The mean repulsion in the lowest ¹S level of Ar¹⁴⁺, from bounds on energies

Ar¹⁴⁺ has four electrons around a clamped point nucleus of charge Z = 18. In the continuum, H = Σᵢ(pᵢ²/2 − 18/rᵢ) + Σᵢ<ⱼ 1/rᵢⱼ hartree. The sector ¹S has spin 0, L = 0 and even parity, with multiplets at E₁ ≤ E₂ ≤ …. Enclose the mean of A = Σᵢ<ⱼ 1/rᵢⱼ in the exact state at E₁.

Bounds are rounded outwards (lower ones down, upper ones up), with the last percentage rounded down. Widths and that percentage come from the printed numbers.

Let E(s) be the lowest ¹S level of H + sA. Using the exact state as a trial function for it gives E(s) ≤ E₁ + s⟨A⟩. So an upper bound on E₁ and a lower bound on E(s) confine ⟨A⟩, from below if s > 0 and from above if s < 0. With 320 Gaussians exp(−Σ aᵢⱼ rᵢ·rⱼ), projected on ¹S, E₁ ≤ −377.8130. That state has ⟨A⟩ = 26.303, which isn't a bound. A separate calculation gives E₁ ≥ −377.821 and E₂ ≥ −374.202.

The free step is s = −1, where the sector begins with 1s²2s² and 1s²2p² at −405. It gives ⟨A⟩ ≤ 27.187. For comparison, unscreened orbitals (94.9% 1s²2s² and 5.1% 1s²2p²) have 1.5593Z = 28.067.

Smaller steps need Temple's inequality, and so a lower bound ρ on the second level of H + sA. For s > 0, A ≥ 0 lets ρ stay at −374.202. For s < 0, H + sA = (1 − |s|)H + |s|(H − A), so ρ = −374.202(1 − |s|) − 405|s| will do. We reoptimize the Gaussians for each s, and use the form of the inequality that weights the residual by inverse kinetic energy, in ball arithmetic. The sixth column is the width of E(s)'s enclosure divided by the size of s.
s | ρ | E(s) ≤ | E(s) ≥ | ⟨A⟩ | width per step | seconds
−0.05 | −375.742 | −379.1304 | −379.1454 | ≤ 26.648 | 0.30 | 170
−0.02 | −374.818 | −378.3394 | −378.3537 | ≤ 27.035 | 0.72 | 170
−0.005 | −374.356 | −377.9445 | −377.9587 | ≤ 29.14 | 2.8 | 170
0.005 | −374.202 | −377.6815 | −377.6962 | ≥ 23.36 | 2.9 | 170
0.02 | −374.202 | −377.2873 | −377.3039 | ≥ 25.455 | 0.83 | 160
0.05 | −374.202 | −376.5000 | −376.5229 | ≥ 25.802 | 0.46 | 160

The best steps are 0.05 and −0.05, so 25.802 ≤ ⟨A⟩ ≤ 26.648, a width of 3.2% of 26.303. At s = 0 the same inequality gives E₁ ≥ −377.8278, a width of only 0.015.

With −377.821 ≤ E₁ ≤ −377.8130, the virial theorem 2E₁ = ⟨A⟩ − 18⟨Σ1/rᵢ⟩ puts ⟨Σ1/rᵢ⟩ in [43.412, 43.461], against 45.00 without repulsion. By Jensen's inequality the mean distance between two electrons is at least 6/26.648 ≥ 0.225, and the trial state's is 0.364. The unscreened 28.067 is at least 5.3% too high.